When does a star of 30 + 2 relativistic bosons with masses 1 and 3 collapse?

In the 3D continuum, H = Σ √(pᵢ² + mᵢ²) − GΣ mᵢmⱼ/rᵢⱼ, with ħ = c = 1. The bosons are 30 of mass 1 (A) and 2 of mass 3 (B). Bound G*, the coupling beyond which H has no lower bound.

Final and intermediate bounds are rounded outwards (lower ones down, upper ones up), with each t rounded up. Gaps come from the printed bounds.

1. Sharing out the pairs. By Kato's inequality, √(p² + m²) ≥ |p| ≥ 2/(πr) about any point. Split each pair's attraction between its two ends, and call a particle's total its load. Then H ≥ 0 if G times every load is at most 2/π. In units of G, the strengths total 435 for AA, 9 for BB and 180 for AB.
Split evenly, each A carries (435 + 0.5·180)/30 = 17.5 and B carries (9 + 0.5·180)/2 = 49.5. So G* ≥ 2/(π·49.5) ≥ 0.01286.
If A takes 0.83 of AB, each A carries (435 + 0.83·180)/30 = 19.48 and B carries (9 + 0.17·180)/2 = 19.8. So G* ≥ 2/(π·19.8) ≥ 0.03215.

2. A collapsing state. √(p² + m²) ≤ |p| + m, and e^(−ar) has ⟨|p|⟩ = 8a/(3π). Clouds from e^(−ar) and e^(−br) have ⟨1/r₁₂⟩ = ab(a² + 3ab + b²)/(a + b)³, which is 5a/8 at a = b. Put A in e^(−λr) and B in e^(−2λr). The kinetic energy is at most the rest mass plus 272λ/(3π). The attraction is Gλ times 435·5·1/8 + 9·5·2/8 + 180·2·(1² + 3·2 + 2²)/3³ ≥ 429.79. If that wins, ⟨H⟩ → −∞ as λ grows, so G* ≤ 272/(3π·429.79) ≤ 0.06715.

Result: 0.03215 ≤ G* ≤ 0.06715. Relative to the upper bound, 0.06715, the gaps are 80.8% (even split) and 52.1% (tuned split).

Below collapse, use √(p² + m²) ≥ t|p| + m√(1 − t²) with t ≥ πG·load/2, so that t|p| cancels each load. From above, ⟨√(p² + m²)⟩ ≤ √(⟨p²⟩ + m²). At G = 0.02, t = 0.612, 0.623 puts the lowest energy above 30·√(1 − 0.612²) + 6·√(1 − 0.623²) ≥ 28.41. Step 2's state at λ = 0.27 puts it below 30·√(0.27² + 1²) + 2·√(0.54² + 3²) − 0.02·0.27·429.79 ≤ 34.85, against the rest mass 36.

Second case. The bosons are 30 of mass 3 (A) and 2 of mass 4 (B).

1. Sharing out the pairs. In units of G, the strengths total 3915 for AA, 16 for BB and 720 for AB.
Split evenly, each A carries (3915 + 0.5·720)/30 = 142.5 and B carries (16 + 0.5·720)/2 = 188. So G* ≥ 2/(π·188) ≥ 0.003386.
If A takes 0.62 of AB, each A carries (3915 + 0.62·720)/30 ≤ 145.4 and B carries (16 + 0.38·720)/2 = 144.8. So G* ≥ 2/(π·145.4) ≥ 0.004378.

2. A collapsing state. Put A in e^(−3λr) and B in e^(−4λr). The kinetic energy is at most the rest mass plus 784λ/(3π). The attraction is Gλ times 3915·5·3/8 + 16·5·4/8 + 720·3·4·(3² + 3·3·4 + 4²)/7³ ≥ 8917.1. If that wins, ⟨H⟩ → −∞ as λ grows, so G* ≤ 784/(3π·8917.1) ≤ 0.009329.

Result: 0.004378 ≤ G* ≤ 0.009329. Relative to the upper bound, 0.009329, the gaps are 63.7% (even split) and 53.1% (tuned split).

At G = 0.003, t = 0.686, 0.683 puts the lowest energy above 90·√(1 − 0.686²) + 8·√(1 − 0.683²) ≥ 71.32. Step 2's state at λ = 0.28 puts it below 30·√(0.84² + 3²) + 2·√(1.12² + 4²) − 0.003·0.28·8917.1 ≤ 94.28, against the rest mass 98.

Third case. The bosons are 30 of mass 3 (A) and 2 of mass 10 (B).

1. Sharing out the pairs. In units of G, the strengths total 3915 for AA, 100 for BB and 1800 for AB.
Split evenly, each A carries (3915 + 0.5·1800)/30 = 160.5 and B carries (100 + 0.5·1800)/2 = 500. So G* ≥ 2/(π·500) ≥ 0.001273.
If A takes 0.85 of AB, each A carries (3915 + 0.85·1800)/30 = 181.5 and B carries (100 + 0.15·1800)/2 = 185. So G* ≥ 2/(π·185) ≥ 0.003441.

2. A collapsing state. Put A in e^(−λr) and B in e^(−2λr). The kinetic energy is at most the rest mass plus 272λ/(3π). The attraction is Gλ times 3915·5·1/8 + 100·5·2/8 + 1800·2·(1² + 3·2 + 2²)/3³ ≥ 4038.5. If that wins, ⟨H⟩ → −∞ as λ grows, so G* ≤ 272/(3π·4038.5) ≤ 0.007147.

Result: 0.003441 ≤ G* ≤ 0.007147. Relative to the upper bound, 0.007147, the gaps are 82.2% (even split) and 51.9% (tuned split).

At G = 0.002, t = 0.571, 0.582 puts the lowest energy above 90·√(1 − 0.571²) + 20·√(1 − 0.582²) ≥ 90.14. Step 2's state at λ = 0.77 puts it below 30·√(0.77² + 3²) + 2·√(1.54² + 10²) − 0.002·0.77·4038.5 ≤ 106.94, against the rest mass 110.